Barta's bound for the XXZ model on a 20-site fragment of the body-centred cubic lattice

For 20 spins 1/2, H = Σ (SᵢˣSⱼˣ + SᵢʸSⱼʸ + 0.5 SᵢᶻSⱼᶻ) over 39 bonds: 1–3, 1–4, 1–5, 2–6, 2–8, 3–6, 3–7, 3–8, 3–9, 4–7, 4–9, 4–10, 5–8, 5–9, 6–11, 6–12, 6–14, 7–12, 7–13, 7–14, 7–15, 8–14, 9–14, 9–15, 10–15, 11–17, 12–16, 12–17, 12–18, 13–16, 13–18, 13–19, 14–17, 14–18, 15–18, 15–19, 16–20, 17–20, 18–20. Bound the lowest energy E with total Sᶻ = 0, and the step from E to the lowest energy with Sᶻ = 1.

Bounds are rounded outwards (lower ones down, upper ones up) unless marked “about”, and the stars' minima are rounded down. Errors and the step's range come from the printed bounds.

Rotating the sublattice {1,6…10,16,17,18,19} by π about z (Marshall) makes every exchange element −1/2, so E ≥ min Hψ/ψ for any ψ > 0 on the 184,756 configurations with 10 spins down. If a counts antiparallel bonds, ψ = 1 has Hψ/ψ = 4.875 − 0.75a. As a is at most 39 and averages 39×2×10×10/(20×19) = 390/19, −24.375 ≤ E ≤ −10.519.

Take ψ = tᵃ with t = 1.13. Exchanging an antiparallel bond's spins adds −½t^(the change in a) to the diagonal energy. The worst configuration at 14 of the 28 values of a:
a | configurations | down spins of the worst | Hψ/ψ
39 | 2 | {1,6…10,16,17,18,19} | −4.875 − ½(6t⁻⁴ + 8t⁻⁵ + 4t⁻⁶ + 4t⁻⁷ + 10t⁻⁸ + 6t⁻⁹ + t⁻¹⁰) ≥ −13.724
34 | 32 | {1,6…10,15,16,17,18} | −3.625 − ½(t⁵ + t⁻² + 2t⁻³ + 7t⁻⁴ + 6t⁻⁵ + 5t⁻⁶ + 6t⁻⁷ + 5t⁻⁸ + t⁻⁹) ≥ −12.989
32 | 72 | {2,3,4,5,11,13…17} | −3.125 − ½(t³ + t² + t + 1 + 2t⁻¹ + t⁻² + 2t⁻³ + 5t⁻⁴ + 5t⁻⁵ + 6t⁻⁶ + 5t⁻⁷ + 2t⁻⁸) ≥ −13.290
30 | 344 | {2…6,13,15,16,17,18} | −2.625 − ½(2t + 3 + t⁻¹ + 6t⁻² + 6t⁻³ + 8t⁻⁴ + 4t⁻⁵) ≥ −13.665
28 | 1136 | {1,6,8,9,10,12,13,15,16,17} | −2.125 − ½(t³ + 2t² + t + 3 + 3t⁻¹ + 3t⁻² + 6t⁻³ + 7t⁻⁴ + 2t⁻⁵) ≥ −13.460
26 | 3840 | {1,6,8,9,10,13,14,16,17,19} | −1.625 − ½(t⁶ + t⁵ + t⁴ + t³ + t + 2 + 3t⁻¹ + 5t⁻² + 6t⁻³ + 5t⁻⁴) ≥ −13.587
24 | 10,664 | {1,2,7,9,11,13…17} | −1.125 − ½(t² + 9t + 8 + 3t⁻¹ + 2t⁻² + t⁻³) ≥ −13.306
22 | 21,592 | {1,4,6,8,10,12,14,16,17,19} | −0.625 − ½(t⁴ + 5t³ + 2t² + 3t + 6 + 4t⁻¹ + t⁻²) ≥ −13.181
20 | 27,688 | {4,5,7,8,10,11,13,14,16,17} | −0.125 − ½(8t³ + 2t² + 6t + 4) ≥ −12.564
18 | 18,544 | {3…7,9,11,12,13,16} | 0.375 − ½(t⁵ + 4t⁴ + 6t³ + 3t² + t + 1 + t⁻¹ + t⁻²) ≥ −11.951
16 | 6616 | {2,3,4,6,7,8,10,12,13,16} | 0.875 − ½(2t⁵ + 4t⁴ + 6t³ + 3t² + t) ≥ −11.038
14 | 1416 | {2,3,6,7,8,9,12,14,15,18} | 1.375 − ½(2t⁶ + t⁵ + 4t⁴ + 6t³ + t²) ≥ −9.857
12 | 304 | {2,3,4,6…10,14,15} | 1.875 − ½(2t⁶ + 2t⁵ + 4t⁴ + 4t³) ≥ −8.197
10 | 4 | {1…5,7,8,9,10,14} | 2.375 − ½(2t⁵ + 4t⁴ + 4t) ≥ −4.989
The other values of a give at least −13.706, so E ≥ −13.724.

For comparison, a star of d bonds with Sᶻ = m has its lowest level at −Δ/4 − ½√((d+1)²/4 + (Δ² − 1)m²) if |m| ≤ (d − 1)/2, where Δ = 0.5 is the zz coupling. Its polarized states, at Δd/4, lie higher. H is the sum of the stars of 2, 3, 4, 5 and 6 bonds around {1,6…10,16,17,18,19}, with the minima −0.125 − ½√(1.5² − 0.75×0.5²), −0.125 − 4/4, −0.125 − ½√(2.5² − 0.75×0.5²), −0.125 − 6/4 and −0.125 − ½√(3.5² − 0.75×0.5²), so E ≥ −2×0.844 − 2×1.125 − 2×1.357 − 3×1.625 − 1.862 = −13.389.

The eigenvector certifies −11.88720 ≤ E ≤ −11.88719. Barta's and Rayleigh's bounds, each optimized, with parameters counted after symmetry and errors relative to that upper end:
  tᵃ (1 parameter, 0.3 s): −13.668 (15%) and −11.609 (2.3%)
  a factor per bond (12 parameters, 0.7 s): −12.931 (8.8%) and −11.741 (1.2%)
  + pairs at distance 2 (30 parameters, 2 s): −12.611 (6.1%) and −11.850 (0.31%)
  + all pairs (50 parameters, 4 s): −12.375 (4.1%) and −11.870 (0.14%)
Rayleigh's best t is about 1.171, and at its unrounded value Barta's bound is about −14.0.

With 9 spins down, such functions give [−12.238, −11.712]. So by them alone the step lies between −12.238 + 11.87 = −0.368 and −11.712 + 12.375 = 0.663, which doesn't even show its sign. That sector's eigenvector certifies [−11.72914, −11.72913], and the two eigenvectors narrow the difference to [0.15805, 0.15807].